Moment bounds for a linear bridge between two t₂g¹ ions

The cluster has eight orbitals and six electrons, with model parameters in eV:
- ions A and B: orbitals xz, yz and xy at ε = 2; U = 6, J = 1
- ligand L: orbitals x and y at ε = −6; U = 3, J = 0.6
Each atom has Σ εᵢnᵢ + U Σ nᵢ↑nᵢ↓, plus Kanamori's (U − 5J/2)nᵢnⱼ − 2J Sᵢ·Sⱼ + J(c†ᵢ↑c†ᵢ↓cⱼ↓cⱼ↑ + h.c.) for each pair of its orbitals. The hopping −t Σσ (c†ᵢσ cⱼσ + h.c.) has t = 0.4 for A(xz)–L(x), A(yz)–L(y), B(xz)–L(x) and B(yz)–L(y).

E(S) is this finite model's lowest energy with total spin S, measured from −8 eV, the rounded minimum without hopping. Do high-degree operators on single atoms or bilinears between atoms give the better lower bound?

Bounds are rounded outwards (lower ones down, upper ones up). Gaps and percentages come from the printed numbers, and those marked ≤ are rounded up.

Writing n(s) for n electrons with spin s, the interacting atoms have these lowest energies at and near their fillings:
- A and B: 0(0) at 0; 1(1/2) at 2; 2(0) at 9; 2(1) at 7
- L: 2(0) at −9.6; 2(1) at −10.8; 3(1/2) at −12; 4(0) at −12

Without hopping, a lowest state has 1(1/2) on A, 4(0) on L and 1(1/2) on B, at 2 − 12 + 2. With it, numerical eigenvectors give E(0) ≤ −0.23320, E(1) ≤ −0.23317, E(2) ≤ 4.8830 and E(3) ≤ 11.1748. For certified lower bounds we minimize ⟨H⟩ over symmetric moments that make ⟨X†Y⟩ positive semidefinite for X and Y in one list for the whole cluster, in a state annihilated by Σnᵢ − 6, by the total Sᶻ − S and S⁺, and by operators that lead to an impossible sector. The list always has 1, c, c† and the bilinears within each atom.

One route adds the bilinears between atoms, which gives the D, Q and G conditions. The other makes each interacting atom's density matrix positive, and adds the spin-½ parts of its cubic operators c†cc and quintic ones c†c†ccc, with adjoints, in which just one orbital, a hopping one, appears an odd number of times. For example, with A's orbitals numbered in order, the commutator of c₁↑ with that atom's energy is 2c₁↑ + 6n₁↓c₁↑ + 3n₂↑c₁↑ + 4n₂↓c₁↑ − S⁻₂c₁↓ + c†₁↓c₂↓c₂↑ + 3n₃↑c₁↑ + 4n₃↓c₁↑ − S⁻₃c₁↓ + c†₁↓c₃↓c₃↑. Spin dressing adds Sᶻc↑ + S⁻c↓, with an ion's spin and another atom's hopping electron.

constraints | moments for each S | seconds | E(0) ≥ | E(1) ≥ | gap/|E(0)|
atomic density matrices | 71, 135 | 0.3 | −0.2529 | −0.2529 | 8.4%
those + cubic | 145, 283 | 0.8 | −0.2391 | −0.23383 | 2.5%
those + cubic + quintic | 690, 1373 | 9.4 | −0.2343 | −0.23330 | 0.47%
DQG | 95, 208 | 0.5 | −0.23404 | −0.23347 | 0.36%
DQG + atomic density matrices | 116, 249 | 0.7 | −0.23400 | −0.23346 | 0.34%
both routes | 717, 1451 | 8.8 | −0.23348 | −0.23323 | 0.12%
both + spin dressing | 809, 1659 | 13 | −0.23337 | −0.23323 | 0.073%

For the singlet, which hopping takes down to −0.233 eV, the atomic route leaves 1.3 times the gap that DQG does. These are some uncertified optimal moments for S = 0, each rounded on its own, where a hop is Σσ (c†c + h.c.).

mean of | first row | with cubic | DQG | last row | trial state, symmetrized
electrons in A(xz) | 0.334 | 0.047 | 0.011 | 0.011 | 0.011
electrons in A(xy) | 0.356 | 0.928 | 0.999 | 0.999 | 1.000
electrons in L(x) | 1.975 | 1.978 | 1.979 | 1.979 | 1.979
spin squared on A | 0.781 | 0.773 | 0.771 | 0.770 | 0.770
hop A(xz)–L(x) | 0.312 | 0.296 | 0.288 | 0.287 | 0.286
spin product of A and B | −0.762 | −0.757 | −0.754 | −0.754 | −0.754

Scaling every hopping changes the comparison as follows.

S | factor | E(S) ≤ | with cubic | gap | DQG | gap
0 | 0.25 | −0.014838 | −0.01497 | 0.89% | −0.014846 | ≤0.06%
0 | 0.5 | −0.059136 | −0.05994 | 1.4% | −0.059201 | ≤0.11%
0 | 2 | −0.8872 | −0.9242 | 4.2% | −0.8945 | 0.82%
0 | 4 | −3.0832 | −3.231 | 4.8% | −3.1175 | 1.1%
1 | 0.25 | −0.014838 | −0.014844 | ≤0.05% | −0.014842 | ≤0.03%
1 | 0.5 | −0.059134 | −0.059179 | 0.076% | −0.059158 | ≤0.05%
1 | 2 | −0.8868 | −0.8943 | 0.85% | −0.8899 | 0.35%
1 | 4 | −3.0805 | −3.1219 | 1.3% | −3.0958 | 0.50%